Temple's bound for Li₂H₅¹⁰⁺ as a piece of the simple cubic lattice

Nuclei 1–7, of charges 3, 1, 3, 1, 1, 1, 1, are fixed at (0,0,0), (0,0,1), (0,1,1), (1,0,0), (1,1,1), (2,0,0) and (2,1,1), in units of 0.8. An electron in ℝ³, at distances r₁, …, r₇ from them, has H = −½Δ − 3/r₁ − 1/r₂ − 3/r₃ − 1/r₄ − 1/r₅ − 1/r₆ − 1/r₇ in atomic units. We enclose its ground energy E from a trial function's mean ⟨H⟩ and variance σ².

Bounds are rounded outwards (lower ones down, upper ones up), and gaps come from the printed numbers. Each basis's ⟨H⟩ and Eckart's numerator are rounded up, and ρ and Eckart's denominator down.

The point group Cs makes the sites within {1,3}, {4,5} and {6,7} equivalent. The distances, which the sums use unrounded, are
site | to 1 | to 2 | to 3 | to 4 | to 5 | to 6 | to 7 | others' charge/distance, summed | ⟨H⟩ in its 1s orbital
1 | 0 | 0.8 | 1.13 | 0.8 | 1.39 | 1.6 | 1.96 | 7.01 | −11.4
2 | 0.8 | 0 | 0.8 | 1.13 | 1.13 | 1.79 | 1.79 | 10.4 | −7.68
4 | 0.8 | 1.13 | 1.39 | 0 | 1.13 | 0.8 | 1.39 | 9.65 | −7.51
6 | 1.6 | 1.79 | 1.96 | 0.8 | 1.39 | 0 | 1.13 | 6.82 | −6.23

The ground state has no node, so the group leaves it unchanged, and all trial functions below are invariant too. If ρ is at most the next level of that symmetry, then ⟨(H−E)(H−ρ)⟩ ≥ 0, so E ≥ ⟨H⟩ − σ²/(ρ − ⟨H⟩) once ⟨H⟩ < ρ. Birman–Schwinger with N Sturmian shells on each of the 7 sites and a bounded tail certifies these floors under the first three such levels:
N | lowest | second | third | time
2 | −16.5 | −11.0 | −10.3 | 20 ms
4 | −13.0 | −8.75 | −7.85 | 30 ms
6 | −12.6 | −8.54 | −7.61 | 90 ms
8 | −12.5 | −8.50 | −7.58 | 0.5 s
10 | −12.46 | −8.486 | −7.564 | 2.1 s
So take ρ = −8.49.

As a first trial function u, add up
2e^(−rᵢ²) + 10e^(−8rᵢ²) for i = 1,3;
e^(−r₂²) + 3e^(−8r₂²);
e^(−rᵢ²) + e^(−8rᵢ²) for i = 4,5.
With T = −½Δ and V = T − H, normalized u has ⟨T⟩ = 2.87, ⟨V⟩ = 14.56, ‖Tu‖² = 37.4, 2⟨Tu,Vu⟩ = 140.6 and ⟨V²⟩ = 262.8. So ⟨H⟩ is in [−11.69, −11.68] and σ² = ‖Hu‖² − ⟨H⟩² ≈ 37.4 − 140.6 + 262.8 − 136.6, from unrounded integrals, is at most 23.0, which gives E ≥ −11.69 − 23.0/3.19 ≥ −19.0.

Now give each site Gaussians with exponents 0.2×2.5ʲ, j = 0–31 for s, 1–10 for p, 1–6 for d and 2–4 for f, and keep their combinations of that symmetry; the interval integrals take 14 s. Temple uses the Ritz vector, and Lehmann's bound is Temple's maximized over the basis, which grows in j or in angular momentum, whichever gives the smaller σ². The split is the percentage of σ² within 0.04 of a site, from 0.04 to 0.4, and beyond 0.4 (uncertified).
basis | size | ⟨H⟩ | σ² ≤ | split | Temple | Lehmann | its gap/(−E)
s, j≤3 | 16 | −11.86 | 20.5 | 35/52/13 | −18.0 | −15.4 | 29%
s, j≤6 | 28 | −12.21 | 15.3 | 77/16/7 | −16.4 | −14.5 | 18%
s, j≤10 | 44 | −12.22 | 4.57 | 60/15/25 | −13.5 | −13.3 | 8.7%
s, j≤15 | 64 | −12.227 | 2.12 | 15/31/54 | −12.80 | −12.72 | 4.0%
sp, j≤15 | 174 | −12.4068 | 0.410 | 65/9/26 | −12.512 | −12.500 | 0.75%
sp, j≤20 | 194 | −12.4068 | 0.176 | 19/20/61 | −12.452 | −12.445 | 0.31%
spd, j≤20 | 302 | −12.41360 | 0.0333 | 82/4/14 | −12.4221 | −12.4215 | 0.064%
spd, j≤25 | 322 | −12.41360 | 0.00874 | 33/15/52 | −12.4159 | −12.4157 | 0.017%
spdf, j≤25 | 397 | −12.413757 | 0.00323 | 86/5/9 | −12.41459 | −12.41455 | 0.0064%
spdf, j≤31 | 421 | −12.413757 | 0.000665 | 31/25/44 | −12.41393 | −12.41391 | 0.0012%
In the last row Temple's bound is 0.000665/3.92 ≈ 0.00017 under ⟨H⟩, and beats the Sturmian floor −12.46.

Raising the top exponent from 1.8×10⁹ to 4.3×10¹¹ divides σ² by 4.9 and lifts Temple's bound by 0.00066, while the unrounded ⟨H⟩ moves by less than 10⁻⁹. A missing cusp costs variance in proportion to (charge × ψ)² at the site. The best ψ has |ψ| = 1.9 at {1,3}, |ψ| = 0.62 at {2}, |ψ| = 0.34 at {4,5} and |ψ| = 0.036 at {6,7}, which, counting every site, predicts shares of 99%, 1%, <1% and <1%; within 0.04 of the sites, the row spdf, j≤25 has 98%, 1%, 1% and <1%. In the row s, j≤6, Lehmann's vector cuts Temple's error, measured from −12.413757, 1.9-fold although only 62% of it is the wanted state; 30% is the last row's second Ritz state, at −8.47.

Leaving out some of the 421 functions moves the two unrounded bounds as follows:
left out | ⟨H⟩ rises by | Lehmann falls by
j>10 | 5.1×10⁻⁵ | 0.18
exponents up to 0.5 | 5.1×10⁻⁶ | 1.8×10⁻⁵
p | 0.0055 | 0.045
d | 0.0041 | 0.016
f | 0.00015 | 0.0011
those on {1,3} | 0.37 | 0.43
those on {2} | 0.0033 | 0.042
those on {4,5} | 0.0027 | 0.0047
those on {6,7} | 2.7×10⁻⁵ | 0.00013

With ρ = −11 from N = 2, Temple's last gap would be 0.00047 in place of 0.00017. Ignoring symmetry, ρ couldn't exceed the first excited level, about −10.65 (uncertified), which would widen the gap at least 2.2-fold. Lehmann's method with two levels under ρ = −7.57 gives E ≥ −12.41388. Its floor for the second level of this symmetry, with the second Ritz value, puts that level in [−8.47252, −8.47181], which is [3.94123, 3.94207] above E. By Eckart's inequality, at most (⟨H⟩ − E)/(ρ − E) ≤ 0.00013/3.92 ≤ 3.4×10⁻⁵ of the last Ritz vector's squared norm lies outside the true state. Altogether −12.41388 ≤ E ≤ −12.413757.